Glauber dynamics of the three-state Potts model on the diamond chain

Every site of the diamond chain (each hub site has 4 slanted bonds; each side site has 2 slanted bonds and 1 vertical bond) has a colour a, b or c. A configuration's weight has a factor 5/2 per slanted bond with equal colours and 2/5 per vertical bond with equal colours. At rate 1 each site is redrawn given the rest. Bound the generator's least nonzero decay rate Δ, for all large periodic systems whose length is a multiple of 6 cells.

All bounds and ranges are rounded outwards (lower limits down, upper ones up). The percentage width comes from the printed bounds.

Dobrushin's bound. A one-site difference between two coupled copies heals at rate 1. It spreads to a neighbour no faster than its influence, the total variation by which it changes that neighbour's law. So Δ ≥ 1 − Σ influence. Throughout, outside neighbours are treated as independent, even if shared or adjacent, which only adds cases. A site's law, as one neighbour (the partner) changes, with one row for each value of its odds, up to symmetry:
other neighbours | odds a:b:c without the partner | odds if the partner is a, b, c | influence
hub site, slanted bond:
slanted abc | 1:1:1 | 5:2:2, 2:5:2, 2:2:5 | 1/3
slanted aab | 25:10:4 | 125:20:8, 25:25:4, 5:2:2 | 325/918
slanted aaa | 125:8:8 | 625:16:16, 125:20:8, 125:8:20 | 500/3723
side site, slanted bond:
slanted a, vertical a | 1:1:1 | 5:2:2, 2:5:2, 2:2:5 | 1/3
slanted a, vertical b | 25:4:10 | 125:8:20, 5:2:2, 25:4:25 | 325/918
side site, vertical bond:
slanted ab | 5:5:2 | 2:5:2, 5:2:2, 25:25:4 | 1/3
slanted aa | 25:4:4 | 5:2:2, 125:8:20, 125:20:8 | 40/153
Here weighting hub and side sites 6:5 multiplies each term by the neighbour's weight over the site's, and 1 − max((10/3)·325/918, (12/5)·325/918 + 1·1/3) is about −0.18, so it fails.

Pairs. Minus the generator is a sum H of projectors hₓ = 1 − (conditional average over site x), which commute unless adjacent, so H² ≥ H + Σ{h,h′} over bonds. Also {h,h′} ≥ −c(th + h′/t) for any t > 0, with c the two sites' maximal correlation given the rest. The largest distinct values:
bond | their odds without each other | joint weights | c²
slanted | 25:10:4, 1:1:1 | [[125,50,50], [20,50,20], [8,8,20]] | 0.11457
slanted | 25:10:4, 25:10:4 | [[625,100,40], [100,100,16], [40,16,16]] | 0.11814
slanted | 25:10:4, 10:25:4 | [[125,125,20], [20,125,8], [8,20,8]] | 0.11760
slanted | 1:1:1, 1:1:1 | [[5,2,2], [2,5,2], [2,2,5]] | 1/9
vertical | 25:4:4, 25:4:4 | [[625,250,250], [250,16,40], [250,40,16]] | 0.0683
vertical | 25:4:4, 5:5:2 | [[250,625,250], [100,40,40], [100,100,16]] | 0.0772
vertical | 5:5:2, 5:5:2 | [[50,125,50], [125,50,50], [50,50,8]] | 1/9
vertical | 5:5:2, 5:2:5 | [[10,10,25], [25,4,25], [10,4,4]] | 0.0747
So c ≤ 0.3438 on slanted bonds and 1/3 on vertical bonds. Then weighting hub and side sites 6:5 multiplies each term by the neighbour's weight over the site's, and 1 − max((10/3)·0.3438, (12/5)·0.3438 + 1·1/3) is about −0.16, so it fails.

Clusters. A semidefinite program shares the products in H² among the bonds and the connected sets of k sites, so that each set's Σb{h,h′} + Σah is ≥ 0 for every boundary. Then Δ ≥ 1 − Σa, summed over the sets that contain a site.
k | shapes | boundary cases | Δ ≥ (each a constant) | Δ ≥ (each a depends on the neighbours) | unknowns in the latter | seconds
2 | 2 | 91 | fails (≈ −0.15) | fails (≈ −0.071) | 69 | 0.1
3 | 3 | 460 | 0.217 | 0.258 | 243 | 9
Without the positive products of non-neighbours, k = 3 gives 0.256.

Upper bound. Δ ≤ ⟨H²⟩/⟨H⟩ for any test function. Take Σεₓuₓ, with u = 1, 0, 0 on a, b, c and ε of one sign, of size 2:1 on hub and side sites. With dₓ = hₓuₓ, the ratio is 1 + 2Σ_bonds Re(ε*ε′)⟨dd′⟩/Σ_sites |ε|²⟨d²⟩. Each average lies between its extremes over all boundary conditions of a surrounding patch:
patch | ⟨d²⟩ hub | ⟨d²⟩ side | ⟨dd′⟩ slanted | ⟨dd′⟩ vertical | Δ ≤
6 sites (0.03 s) | 0.141 to 0.181 | 0.167 to 0.206 | −0.0547 to −0.0385 | 0.0348 to 0.055 | 0.555
10 sites (0.07 s) | 0.152 to 0.17 | 0.178 to 0.189 | −0.0491 to −0.0429 | 0.041 to 0.0464 | 0.439
12 sites (0.3 s) | 0.156 to 0.164 | 0.18 to 0.187 | −0.0469 to −0.0442 | 0.0417 to 0.0452 | 0.402
Per cell, the last is 1 + (−16·0.0442 + 2·0.0452)/(4·0.164 + 2·0.187). So 0.258 ≤ Δ ≤ 0.402, a width of 36% of the upper bound.